Delsarte–Yudin and Cohn–Woo three-point bounds for 30 axes on ℝP⁶ with the Gaussian core exp(−5r²)

N = 30 undirected axes in ℝ⁷ act as classical particles. Two at an angle θ have the distance r = sin θ. The energy E sums exp(−5r²) over all 435 pairs, and E₀ is its minimum.

Bounds are rounded outwards (lower ones down, upper ones up). The percentages that pairs and triples leave or close come from the printed bounds.

With t = cos²θ, a pair has f(t) = exp(5t − 5). The zonal polynomials of ℝP⁶ are P₁ = (7t − 1)/6, P₂ = (33t² − 18t + 1)/16, P₃ = (143t³ − 143t² + 33t − 1)/32, P₄ = (4199t⁴ − 6188t³ + 2730t² − 364t + 7)/384, … By the addition theorem, each structure factor S_k = 1 + (1/15) Σ_pairs P_k(t) is a sum of squares. For h = Σ c_k P_k,
E = 450 c₀ − 15 h(1) + Σ_pairs (f − h) + 15 Σ_(k≥1) c_k S_k,
so E₀ ≥ 450 c₀ − 15 h(1) if h ≤ f and c₁, c₂, … ≥ 0.

Where should h touch f? The uniform moments are ⟨t^j⟩ = 1/7, 1/21, 5/231, … If S₁ to S_m vanished, a particle's 29 partners would have Σ t^j = 30⟨t^j⟩ − 1 = 23/7, 3/7, −27/77, … up to j = m. Rule m, the Gauss or Radau quadrature for these sums, puts w partners at each root t of a polynomial. As f's derivatives are nonnegative, its Hermite interpolant there is an h ≤ f. Each has c_k ≥ 0, and proves E₀ ≥ 15 Σ w f. The last column is the rule's own 1 + Σ w P_(m+1)(t), which no real configuration can make negative. All entries are calculated from the unrounded t and w.
m | polynomial | t (w) | f(t) | lower bound | S_(m+1)
1 | 203t − 23 | 0.113 (29) | 0.01187 | 5.164 | −0.12
2 | t(23t − 3) | 0 (3.81), 3/23 (25.19) | 0.006738, 0.01293 | 5.2725 | 1.8
At m = 3, 11t² + 78t − 9 has a root outside (0, 1). Rule 2 has S₄ = 0.64, S₅ = 1.0, S₆ = 1.2, S₇ = 0.81, S₈ = 1.1, and nothing negative up to k = 14, so by duality those degrees add nothing.

For an explicit h of degree 2, round the nodes to 0, 0.15, 0.15 (doubled where h is tangent). Calculated unrounded and shown to 7 decimals, f's divided differences are
order 0: 0.0067379, 0.0142642, 0.0142642
order 1: 0.0501752, 0.0713212
order 2: 0.1409728
h = 0.0067379 + 0.0501752t + 0.1409728t(t − 0.15)
= 0.0067379 + 0.0290293t + 0.1409728t²
= 0.017598 + 0.0907916 P₁ + 0.0683505 P₂.
Here f − h = t(t − 0.15)² f⁽³⁾(ξ)/6 ≥ 0, h(1) = 0.1767401 and E₀ ≥ 5.267.

Could real particles follow rule 2? Call its shells A, B. The polynomials ℓ_a = Σ ℓ_ak P_k that are 1 on shell a and 0 on the others are −0.0952 − 6.5714 P₁, 1.0952 + 6.5714 P₁. Sums of their products would be uniform averages, so a pair in shell c, at t, would carry 30 Σ ℓ_ak ℓ_bk P_k(t)/n_k − ℓ_a(1)δ_bc − ℓ_b(1)δ_ac triangles with the other sides a and b, where n_k = 1, 27 counts harmonics. The table uses the unrounded t and ℓ.
ab on c | Gram determinant (best signs) | count
AA on A | 1 | 5.608
AB on A | 0.87 | −2.799
BB on A | 0.739 | 27.989
AA on B | 0.87 | −0.423
AB on B | 0.739 | 4.233
BB on B | 0.703 | 19.958
The count is negative for AB on A and AA on B.

For three distinct particles x, y, z let u = x·y, v = x·z, p = y·z − uv and q = (1 − u²)(1 − v²). The zonal polynomials of the azimuths about x become Q₀ = 1, Q₁ = p, Q₂ = (6p² − q)/5, Q₃ = (8p³ − 3pq)/5, Q₄ = (80p⁴ − 48p²q + 3q²)/35, Q₅ = (24p⁵ − 20p³q + 3pq²)/7, … Averaged over triples, for i, j of the parity of k, M_k[i, j] = 28⟨u^i v^j Q_k⟩ + ⟨u^(i+j) (1 − u²)^k⟩ is positive semidefinite, by the same addition theorem, and the Gram determinant requires q ≥ p². A semidefinite program adds this up to total degree D, and interval arithmetic verifies its bound (D = 24 lost precision and is left out).
D | moments | nearest shells t (w) with w > 0.06, uncertified | lower bound | seconds
8 | 14 | 0 (3.6), 0.13 (24.9), 0.21 (0.5) | 5.2752 | 0.2
12 | 33 | 0.004 (0.3), 0.02 (4.8), 0.13 (18.9), 0.16 (4.9) | 5.2801 | 0.5
16 | 63 | 0 (2.7), 0.08 (8), 0.14 (18.2) | 5.2807 | 2.4
20 | 107 | 0 (2.7), 0.08 (8.1), 0.14 (18.2) | no gain | 4.6

The best of 1000 numerical descents has, numerically, 2 kinds of site (24 + 6). Its pairs lie at t = 0 (×51), 0.089 (×72), 0.123 (×192), 0.149 (×96), 0.163 (×12), 1/4 (×12), where f = 0.006738, 0.01052, 0.01247, 0.01421, 0.01519, 0.02352 (at the unrounded t). Its verified energy gives 5.2807 ≤ E₀ ≤ 5.3229. Random positions average 10.046, so the correlation energy (the amount that the upper bound saves) is 4.723. Pairs alone leave 1.1% of the correlation energy. Triples close 5.4% of that at D = 8, 15.1% at D = 12, 16.3% at D = 16 and 16.3% at D = 20, leaving 0.89%.

At D = 12 the gain over pairs (uncertified) falls to 11% without M₁, 24% without M₂ and under 1% without M₃. It stays above 95% without any one of q ≥ p², M₀, M₄ and M₅. These tests don't cover the other constraints. At D = 16, S₁ to S₄ are 0, 0.0022, 1.8, 0.62 in the relaxed optimum (where 0 means under 10⁻⁴) and 0.0021, 0.033, 1.8, 0.65 in the trial. On the trial, the certificate's slack comes from penalized triangles (34%), M₄ (23%), M₂ (17%), M₃ (14%), pairs off the contacts (6%) and smaller terms (6%). No pair's slack can exceed the gap, so interval bounds on it show that a ground state has every r ≥ 0.26.